The scattering parameter of the finite-range potential (1 − r)(1 + 4r) in the d wave, bounded by its Born series

In the continuum in three dimensions, H = −∇² + g v(r) (ħ = 1, mass ½), with v(r) = (1 − r)(1 + 4r) for r < 1 and v = 0 beyond. At zero energy and ℓ = 2 the radial function R approaches r² − a/r³. How tightly do N Born terms confine a at g = −17 and g = 120, and what changes with ℓ = 3?

Bounds are rounded outwards (lower ones down, upper ones up), as is the limit on the eigenvalues x, but coefficients in formulas go to the nearest. Percentages, except shares of μ, come from the printed numbers.

Expand R/r² = Σ(−g)ⁿfₙ from the free solution f₀ = 1. Later orders are bounded and solve −fₙ₊₁″ − 6fₙ₊₁′/r = v fₙ with fₙ₊₁′(1) = −5fₙ₊₁(1). Then a = m₀g − m₁g² + m₂g³ − …, with mₙ = fₙ₊₁(1).

v f₀ = 1 + 3r − 4r²
f₁ = 1/10 − r²/14 − r³/8 + r⁴/9
m₀ = 37/2520 ≈ 0.01468254
v f₁ = 1/10 + 3r/10 − 33r²/70 − 19r³/56 + 11r⁴/504 + 5r⁵/6 − 4r⁶/9
f₂ = 19/3024 − r²/140 − r³/80 + 11r⁴/840 + 19r⁵/2800 − r⁶/3024 − 5r⁷/504 + r⁸/234
m₁ = 89/163800 ≈ 0.0005433455
v f₂ = 19/3024 + 19r/1008 − 61r²/1890 − 19r³/560 + r⁴/240 + 269r⁵/2800 − 1223r⁶/37800 − 137r⁷/3600 − 475r⁸/19656 + 43r⁹/819 − 2r¹⁰/117
f₃ = 115139/349272000 − 19r²/42336 − 19r³/24192 + 61r⁴/68040 + 19r⁵/28000 − r⁶/15840 − 269r⁷/235200 + 1223r⁸/3931200 + 137r⁹/453600 + 19r¹⁰/117936 − 43r¹¹/144144 + r¹²/11934
m₂ ≈ 0.00002345900
m₃ ≈ 1.057571×10⁻⁶, m₄ ≈ 4.835732×10⁻⁸, m₅ ≈ 2.222161×10⁻⁹, m₆ ≈ 1.022994×10⁻¹⁰

These are moments of a positive measure μ on the eigenvalues x of the Birman–Schwinger kernel K = √v (−∇²)⁻¹ √v, and a = ∫ g dμ/(1 + gx). Here Tr K = 1/10 = 0.1 and Tr K² = 97/37800 ≈ 0.0025661, which exceeds each x², so 0 < x < 1/19.7. For g > −19.7, Jensen's inequality for dμ shows that (37g/2520)/(1 + 89g/2405) is below a for repulsion and above it for attraction. For x dμ it gives a ≤ 37g/2520 − (89g²/163800)/(1 + 24415g/565488). For (1 − 19.7x)dμ, whose mean is (m₁ − 19.7m₂)/(m₀ − 19.7m₁) ≈ 0.0204099, it gives a ≥ 0.00665406g/(1 + 0.0204099g) + 0.00802848g/(1 + 10g/197). With m₀m₂ − m₁² ≈ 4.9213×10⁻⁸, m₀m₃ − m₁m₂ ≈ 2.7815×10⁻⁹ and m₁m₃ − m₂² ≈ 2.4302×10⁻¹¹, the two-point Gauss rule sharpens the first formula to (37g/2520 + 0.000286496g²)/(1 + 0.0565189g + 0.000493805g²). Decimals are shown rounded, while these formulas, the Born sums and the bounds use unrounded ones. The tables use such rules for N moments, fixing nodes at the ends of the range as needed (Radau, Lobatto), and gaps are relative to a as found by direct integration.

At g = −17 the sector has no bound state, since 17 < 19.7:
N | Born sum | lower | upper | gap
1 | −0.2496 | −1.822 | −0.249 | 170%
2 | −0.4066 | −1.396 | −0.672 | 78%
3 | −0.5219 | −1.170 | −0.839 | 36%
4 | −0.6102 | −1.068 | −0.9170 | 16%
5 | −0.6789 | −0.961 | −0.9250 | 3.9%
6 | −0.7325 | −0.9320 | −0.926205 | 0.63%
7 | −0.7745 | −0.92661 | −0.9262631 | 0.037%
Direct integration (uncertified) gives −0.9262676, so the four-term sum misses by 34% and the Gauss rule by 1.0%.

At g = 120 the series diverges, its radius being below m₀/m₁ ≈ 27.02:
N | Born sum | lower | upper | gap
1 | 1.762 | 0.248 | 1.77 | 375%
2 | −6.062 | 0.323 | 0.659 | 83%
3 | 34.47 | 0.367 | 0.497 | 32%
4 | −184.8 | 0.395 | 0.453 | 14%
5 | 1018 | 0.3982 | 0.4113 | 3.2%
6 | −5617 | 0.40486 | 0.4097 | 1.2%
7 | 31040 | 0.40502 | 0.40584 | 0.20%
Direct integration (uncertified) gives 0.40558, so the upper bound has 82% of the slack at N = 4. The hard sphere's a ≤ 1 beats the upper bound up to N = 1.

With ℓ = 3, R approaches r³ − a/r⁴, R/r³ = Σ(−g)ⁿfₙ, f₀ = 1 and −fₙ₊₁″ − 8fₙ₊₁′/r = v fₙ with fₙ₊₁′(1) = −7fₙ₊₁(1):
v f₀ = 1 + 3r − 4r²
f₁ = 1/14 − r²/18 − r³/10 + r⁴/11
m₀ = 47/6930 ≈ 0.006782107
v f₁ = 1/14 + 3r/14 − 43r²/126 − 4r³/15 + 13r⁴/990 + 37r⁵/55 − 4r⁶/11
f₂ = 181/59400 − r²/252 − r³/140 + 43r⁴/5544 + r⁵/225 − r⁶/5940 − 37r⁷/5390 + r⁸/330
m₁ = 13/97020 ≈ 0.0001339930
m₂ ≈ 3.266257×10⁻⁶, m₃ ≈ 8.525932×10⁻⁸
Now Tr K = 1/14 ≈ 0.071429 and Tr K² = 361/363825 ≈ 0.00099224, so 0 < x < 1/31. For g > −31, 0.00428166g/(1 + 0.0124562g) + 0.00250045g/(1 + g/31) ≤ a ≤ 47g/6930 − (13g²/97020)/(1 + 0.0243763g). At g = −17 that is −0.1865 ≤ a ≤ −0.1814, around the integrated −0.18321, a gap of 2.8% instead of 36%. The Gauss rule (47g/6930 + 0.0000931268g²)/(1 + 0.0334881g + 0.000180020g²) gives a ≤ −0.18308. Numerically, the largest x is 1/36.61 instead of 1/21.70, and its share of μ 60% instead of 73%.